The one-dimensional soft-Coulomb model of [He–H–He–H]²⁺

Four electrons on a continuous line repel by w(r) = 1/√(r² + 1), in atomic units. Fixed nuclei of charges 2, 1, 2 and 1 at x = −3.25, −0.25, 1.75 and 3.25 attract each with v(x) = −2/√((x + 3.25)² + 1) − 1/√((x + 0.25)² + 1) − 2/√((x − 1.75)² + 1) − 1/√((x − 3.25)² + 1). E is the lowest singlet, and E′ the lowest triplet. Nuclear repulsion is not included.

Bounds, including those on v, orbital energies and Onsager's cost, are rounded outwards (lower ones down, upper ones up). Gaps and the percentage recovered come from the printed numbers.

Cutting the line at ±11 with Neumann conditions can only lower E, and v ≥ −0.575 outside. With one, two, three or four electrons out there, their repulsion dropped and the rest bounded as below, the energy is at least −7.207 − 0.575 = −7.782, −5.279 − 2 × 0.575 = −6.429, −2.971 − 3 × 0.575 = −4.696 or −4 × 0.575 = −2.300. So a lower bound for |x| < 11 holds on the whole line, up to −7.782.

At the nuclei, v(−3.25) = −2 − 1/√10 − 2/√26 − 1/√43.25 = −2.861, v(−0.25) = −2/√10 − 1 − 2/√5 − 1/√13.25 = −2.802, v(1.75) = −2/√26 − 1/√5 − 2 − 1/√3.25 = −3.394 and v(3.25) = −2/√43.25 − 1/√13.25 − 2/√3.25 − 1 = −2.688. Inside the cuts, orbitals 1 to 6 have energies of at least −2.971, −2.502, −2.310, −1.912, −1.536, −1.220. Dropping w gives E ≥ −2 × 2.971 − 2 × 2.502 = −10.946.

Onsager: w is positive definite, so the four electrons with countercharges 1.2, 0.8, 1.1 and 0.6 at −3.25, −0.25, 1.75 and 3.25 have energy ≥ 0, self-terms included. In place of their repulsion, v becomes −0.8/√((x + 3.25)² + 1) − 0.2/√((x + 0.25)² + 1) − 0.9/√((x − 1.75)² + 1) − 0.4/√((x − 3.25)² + 1), at a cost of ½(4 + 1.2² + 0.8² + 1.1² + 0.6²)w(0) + 0.66w(1.5) + 0.88w(2) + 0.96w(3) + 0.48w(3.5) + 1.32w(5) + 0.72w(6.5) ≤ 5.389. The new levels inside the cuts give E ≥ −2 × 1.096 − 2 × 0.859 − 5.389 = −9.299, recovering 68% of w's effect (about 2.43).

A preliminary trial state gives E ≤ −8.51. Bazley's inequality w ≥ P[P(w + c)⁻¹P]⁻¹P − c holds for any projection P and shift c > 0. If P keeps the orbital products with energy under the cutoff −8.51 + 6c, all others stay at or above −8.51, and a finite matrix gives the bound. Projected singly, the pairs in the orbitals (1,1,2,2), even or odd under exchange, would trade means for harmonic means:
pair | number | ⟨w⟩ | 1/⟨1/(w + 0.1)⟩ − 0.1
(1,1) even | 1 | 0.725 | 0.659
(1,2) odd | 3 | 0.390 − 0.054 ≈ 0.336 | 0.294
(1,2) even | 1 | 0.390 + 0.054 ≈ 0.444 | 0.344
(2,2) even | 1 | 0.535 | 0.416
First order is about −10.946 + 0.725 + 3 × 0.336 + 0.444 + 0.535 ≈ −8.234. The cutoff −7.91 keeps 140 singlets and gives −8.528. The best trial state's main configurations in the first eight orbitals have these uncertified weights.
orbitals | energy | in that matrix's lowest state | in the best trial state
(1,1,2,2) | −2 × 2.971 − 2 × 2.502 = −10.946 | 0.6590 | 0.6577
(1,1,2,3) | −2 × 2.971 − 2.502 − 2.310 = −10.754 | 0.2192 | 0.2170
(1,1,2,4) | −2 × 2.971 − 2.502 − 1.912 = −10.356 | 0.0376 | 0.0374
(1,2,2,3) | −2.971 − 2 × 2.502 − 2.310 = −10.285 | 0.0348 | 0.0340
(1,2,2,4) | −2.971 − 2 × 2.502 − 1.912 = −9.887 | 0.0108 | 0.0116
(1,1,2,6) | −2 × 2.971 − 2.502 − 1.220 = −9.664 | 0.0068 | 0.0072
(1,1,2,5) | −2 × 2.971 − 2.502 − 1.536 = −9.980 | 0.0056 | 0.0054
all others | – | 0.0262 | 0.0297

Rayleigh–Ritz with walls at ±11 gives upper bounds, and gaps are relative to w's effect, 2.43.
c | cutoff | Neumann states | lower | upper | gap | time
0.1 | −7.91 | 140 | −8.528 | −8.517 | 0.45% | 0.11 s
0.3 | −6.71 | 452 | −8.5217 | −8.5184 | 0.14% | 0.22 s
0.5 | −5.51 | 1155 | −8.5202 | −8.5188 | 0.058% | 1.0 s
So −8.5202 ≤ E ≤ −8.5188. The trial state has ⟨Σw⟩ ≈ 2.27 and largest natural occupations 1.979, 1.930, 0.070, 0.016, with 1.477, 0.696, 1.246 and 0.581 electrons nearest to x = −3.25, −0.25, 1.75 and 3.25.

The same method encloses the other state.
state | bound without w (inside the cuts) | main orbitals and weight | lower | upper | minus E
lowest triplet | −10.754 | (1,1,2,3), 82% | −8.3587 | −8.3553 | [0.1601, 0.1649]

Moving the four nuclei gives:
spacings | nuclear repulsion | that plus E | E′ − E
2, 1, 0.5 | 6.4665 | [−3.8547, −3.8526] | [0.3826, 0.3902]
2.5, 1.5, 1 | 5.0002 | [−4.3341, −4.3302] | [0.2464, 0.2547]
3, 2, 1.5 | 3.99958 | [−4.5207, −4.5192] | [0.1601, 0.1649]
3.5, 2.5, 2 | 3.3092 | [−4.5645, −4.5614] | [0.1109, 0.1188]
4.5, 3.5, 3 | 2.4450 | [−4.5153, −4.5095] | [0.0685, 0.0793]
So along this path the total has a local minimum between (3, 2, 1.5) and (4.5, 3.5, 3).